Onsager's bound for 76 ions in a round harmonic trap

76 classical point ions move in three dimensions: 4 of kind A (charge q = 2, stiffness s = 1), 12 of kind B (charge q = 1, stiffness s = 2), 50 of kind C (charge q = 1, stiffness s = 3) and 10 of kind D (charge q = 2, stiffness s = 6). A pair at distance r has the energy qq′/r, and the trap gives each particle qsρ²/2, where ρ is its distance from the centre. Enclose the lowest energy E₀.

Bounds are rounded outwards (lower ones down, upper ones up). Percentage gaps come from the printed bounds.

Onsager's idea is to smear each charge over a ball of radius a. By Newton's theorem that can only lower the repulsions, and it adds the self-energy 3q²/(5a). The result is a charged fluid, whose energy is convex in its density, so it can't lie below the fluid's equilibrium.

The fluid. A layer that encloses the charge y balances at ρ³ = y/s, and adds (3/2)(sy²)^(1/3) per unit charge, whose integral is 0.9(sy⁵)^(1/3). Stiffer kinds lie inside, with empty gaps between them.
kind | y | ρ | energy
D | 0 to 20 | 0 to 1.494 | 241.00
C | 20 to 70 | 1.882 to 2.858 | 1352.01
B | 70 to 82 | 3.271 to 3.448 | 406.81
A | 82 to 90 | 4.344 to 4.481 | 233.78
The total is 2233.60.

Smearing also raises a particle's trap energy by (3/10)qsa². The two costs are least at a³ = q/s, when the ball has the fluid's density, and then total 0.9q²/a. The table uses the unrounded a.
kind | a | cost each | cost in all
A | 1.2599 | 2.85732 | 11.43
B | 0.7937 | 1.13393 | 13.61
C | 0.6934 | 1.29802 | 64.90
D | 0.6934 | 5.1921 | 51.92
Subtracting 141.86 gives E₀ ≥ 2091.7.

The best of 300 numerical descents gives 2091.7 ≤ E₀ ≤ 2106.1. Its particles lie at these ρ:
kind | fluid | crystal | 2a | median distance to the nearest particle of any kind
A | 4.34–4.48 | 4 at 4.30 | 2.52 | 2.04
B | 3.27–3.45 | 12 at 3.28–3.31 | 1.59 | 1.37
C | 1.88–2.86 | 50 at 2.27–2.48 | 1.39 | 1.18
D | 0.00–1.49 | 10 at 1.02–1.06 | 1.39 | 1.11

Overlapping balls account for 1.8% of the gap (uncertified, from unrounded values): 34 BC pairs within 1.49, the closest at 1.30 (under 0.1%); 123 CC pairs within 1.39, the closest at 1.13 (0.4%) and 24 DD pairs within 1.39, the closest at 1.11 (1.4%). The rest is the smeared crystal's energy above the fluid's. Relative to the correlation energy, 127.5, by which the crystal undercuts the 2233.60 of the fluid, the gap is 11%. Other shapes, each at its best size, do no better:
smearing | lower bound | gap
hollow spheres | 2084.6 | 17%
Gaussian clouds | 2086.9 | 15%
balls of one radius, 0.731 | 2088.3 | 14%

By the virial theorem the trap holds a third of E₀, so in any ground state its energy is between 697.2 and 702.1.